9 particles with the Riesz repulsion 1/r⁶ in a periodic 3D cell

9 identical classical particles lie in a periodic cell of volume 9, which is a cube. They and their images interact by v(r) = 1/r⁶. Enclose e₀, the least value of the energy per particle e.

Bounds, including those on the frustration, are rounded outwards (lower ones down, upper ones up). Gaps come from the printed bounds.

The edges are 2.08, 2.08, 2.08, and the wave exp(2πik·x) with indices (n₁ n₂ n₃) has k² = q/4.327, where q = n₁² + n₂² + n₃². Take Ewald's split v = s + w with s = ∫ exp(−τr²) τ² dτ/Γ(3) over τ > π, and let a hat denote the Fourier transform. Then e = b + ½ Σ s(r) + ½ Σ m ŵ(k). The first sum is over a particle's partners and images, averaged over particles, and the second over k ≠ 0, with m = |Σ exp(2πik·x)|²/81. The constant is b = [ŵ(0) − w(0)]/2 = 2.5839. Both sums are nonnegative, so e₀ ≥ 2.58.

A Bravais lattice fits if its reciprocal basis has integer indices with determinant ±9. The best found are:
basis | q | first three r (partners) | ½ Σ s | ½ Σ m ŵ | e, at most
(1 0 2) (2 −1 0) (0 2 −1) | 5, 5, 5 | 1.059 (6), 1.201 (2), 1.266 (6) | 0.819 | 0.306 | 3.709
(1 1 1) (1 −2 1) (1 1 −2) | 3, 6, 6 | 0.981 (6), 1.201 (2), 1.55 (12) | 1.479 | 0.521 | 4.584
(1 −1 −1) (1 0 2) (1 2 −1) | 3, 5, 6 | 0.865 (2), 0.981 (2), 1.178 (2) | 1.99 | 0.56 | 5.14
(1 0 1) (1 −1 −2) (2 2 −1) | 2, 6, 9 | 0.767 (2), 0.953 (2), 0.981 (2) | 4.64 | 1.13 | 8.36
None of 304 numerical descents beats the first.

Following Delsarte and Yudin, move a function g(x) = Σ g_k cos(2πk·x)/9 from the first sum to the second. Both stay nonnegative if g lies below s summed over images and g_k ≥ −ŵ(k), and the bound rises by [g₀ − g(0)]/2. Linear programs find g, and Taylor bounds on boxes prove the inequality. Gaps are relative to the 1.13 between b and the upper bound. Unused waves have g_k = 0, so their ½ Σ m ŵ is dropped, which is listed for the best trial on the same scale. The relaxed (dual) optimum can give an unused wave an impossible m ≤ −0.002, and the first with k² < 5.5 is named.
q up to | waves | lower bound | gap | dropped | violated | seconds
1 | 6 | 2.940 | 68% | 27% | m(1 1 0) = −0.19 | 0.2
3 | 26 | 3.293 | 37% | 27% | m(2 0 0) = −0.17 | 0.2
5 | 56 | 3.506 | 18% | 8.2% | m(2 2 1) = −0.0068 | 0.2
10 | 146 | 3.620 | 7.9% | 0.15% | m(2 2 2) = −0.27 | 0.2
14 | 250 | 3.652 | 5.0% | under 0.1% | – | 0.4
21 | 436 | 3.652 | 5.0% | under 0.1% | – | 0.2
So 3.652 ≤ e₀ ≤ 3.709.

Some waves of the best certificate, with m averaged over those related by symmetry (uncertified; 0 means zero within the solvers' tolerance):
indices | number | q | k | ŵ | ŵ + g_k | m, relaxed | m, trial
(1 0 0) | 6 | 1 | 0.481 | 2.91 | 5.44 | 0 | 0
(1 1 0) | 12 | 2 | 0.680 | 1.06 | 2.00 | 0 | 0
(1 1 1) | 8 | 3 | 0.833 | 0.414 | 0.624 | 0 | 0
(2 0 0) | 6 | 4 | 0.961 | 0.169 | 0.089 | 0 | 0
(2 1 0) | 24 | 5 | 1.075 | 0.0710 | 0 | 0.24 | 0.25
(2 1 1) | 24 | 6 | 1.178 | 0.0304 | 0 | 0.24 | 0.25
(2 2 0) | 12 | 8 | 1.360 | 0.00578 | 0 | 0.11 | 0
(2 2 1) | 24 | 9 | 1.442 | 0.00256 | 0.018 | 0 | 0
(3 0 0) | 6 | 9 | 1.442 | 0.00256 | 0.017 | 0 | 0
Over all waves, and from unrounded values, the trial's ½ Σ (ŵ + g_k) m is under 1% of the gap, and its pairs' s − g is the rest.

The infinite fcc crystal has e = 3.6135. This cell provably frustrates it, by between 0.038 and 0.096 per particle.